Bosons at fillings 1/2, 3/2 and 10 of the lowest Landau level, with V₀ = 1, V₄ = 1 and V₆ = 0.2

Spinless bosons on the infinite plane are confined to the lowest Landau level, with ν particles per flux quantum. A pair with relative angular momentum m costs Vₘ, with V₀ = 1, V₄ = 1 and V₆ = 0.2, and all others zero. We bound e, the least energy per particle, in this projected model.

Bounds are rounded outwards: lower ones down, and upper ones (the trial states' energies) up. Gaps and percentages come from the printed numbers.

The guiding centres Rⱼ have a structure factor s = ⟨|Σⱼ exp(ik·Rⱼ)|²⟩/N ≥ 0, averaged over angles and without the mean density's peak. Write x = k² and [f] = ∫s f exp(−x/2) dx. A particle has on average aₘ = 2ν − 2(−1)ᵐ + [Lₘ] ≥ 0 partners of relative angular momentum m, with Laguerre's Lₘ(x). The statistics make aₘ = 0 for odd m. With U = L₀ + L₄ + 0.2L₆ = 11/5 − (26/5)x + (9/2)x² − (4/3)x³ + (1/6)x⁴ − (1/100)x⁵ + (1/3600)x⁶, e = ½ΣVₘaₘ = 2.2ν − 2.2 + [U]/2. Since s ≥ 0, any W ≤ U has [W] ≤ [U]. A certificate is a W whose moment the constraints bound from below. Interval arithmetic proves each inequality for all x > 0.

ν = 1/2. No short certificate was found that gains much.

ν = 3/2.
W = 0.36L₁ − 0.25L₃ + 0.61L₄ − 0.25L₅ = 0.47 − 0.8x + 0.41x²/2 + 0.31x³/6 − 0.64x⁴/24 + 0.25x⁵/120 ≤ U

x | 0.5 | 1 | 2 | 4 | 6.7 | 10 | 14.5
U | 0.568 | 0.324 | 1.498 | 1.631 | −5.685 | 11.31 | 348
W | 0.126 | −0.098 | −0.257 | −0.837 | −5.757 | 6.303 | 346

So [W] = 1.5 − 0.94ν + 0.61a₄, and e ≥ 1.1 + 0.045 = 1.145.

ν = 10.
W = 0.68L₁ − 0.38L₃ + 0.44L₄ − 0.38L₅ = 0.36 + 0.6x − 2.3x²/2 + 2.42x³/6 − 1.46x⁴/24 + 0.38x⁵/120 ≤ U

x | 0.5 | 0.7 | 1 | 2 | 4 | 6.9 | 10 | 16.1
U | 0.568 | 0.346 | 0.324 | 1.498 | 1.631 | −6.088 | 11.31 | 739
W | 0.419 | 0.341 | 0.156 | −0.685 | −2.157 | −6.117 | 3.027 | 733

So [W] = 1.04 − 0.72ν + 0.44a₄, and e ≥ 19.8 − 3.08 = 16.72.

From above, a condensate with one vortex in each cell of area 2π has e = νΣU(G²) exp(−G²/2), over all reciprocal vectors. The triangular lattice's first shells, of six each, have G² = 4π/√3 times 1, 3 and 4, where U = −6.573, 6363 and 49360. The table sums all shells, unrounded. Laughlin's 1/p state has aₘ = 0 for m < p, so its energy is at most the largest that the constraints then allow.

State | ν = 1/2 | ν = 3/2 | ν = 10
triangular vortex lattice | 1.01 | 3.03 | 20.17
square vortex lattice | 1.32 | 3.95 | 26.33
Laughlin fluid | 2.59 (1/2) | – | –
domains of Laughlin's 1/2 and a vortex lattice | – | 3.47 (lattice at ν = 7/4) | –

Optimized lower bounds follow, first from the pair constraints up to a given m, and last with one group of them left out.

Constraints | ν = 1/2 | ν = 3/2 | ν = 10 | Time
m ≤ 6 | 0 | 1.18 | 16.84 | 0.03 s
m ≤ 7 | 0 | 1.18 | 16.84 | 0.03 s
m ≤ 11 | 0 | 1.73 | 18.77 | 0.04 s
m ≤ 15 | 0 | 1.76 | 18.81 | 0.06 s
m ≤ 19 | 0 | 1.76 | 18.81 | 0.08 s
m ≤ 19 without the statistics' zeros | 0 | 0.71 | 12.95 | –
m ≤ 19 without aₘ ≥ 0 | −1.95 | −0.31 | 13.60 | –

With gaps relative to the best trial energy:
At ν = 1/2, 0 ≤ e ≤ 1.01 (100%); these constraints give only the trivial lower bound.
At ν = 3/2, 1.76 ≤ e ≤ 3.03 (42%).
At ν = 10, 18.81 ≤ e ≤ 20.17 (6.7%).

The first amplitudes at the relaxations' optima are uncertified, and 0 means under 0.0005. They're left out for ν = 1/2.

m | 0 | 2 | 4 | 6
ν = 3/2: aₘ with pair constraints | 1.87 | 10.47 | 0 | 8.32
in the best trial state | 3.48 | 9.20 | 0 | 12.86
ν = 10: aₘ with pair constraints | 21.58 | 62.65 | 0 | 80.25
in the best trial state | 23.19 | 61.31 | 0 | 85.71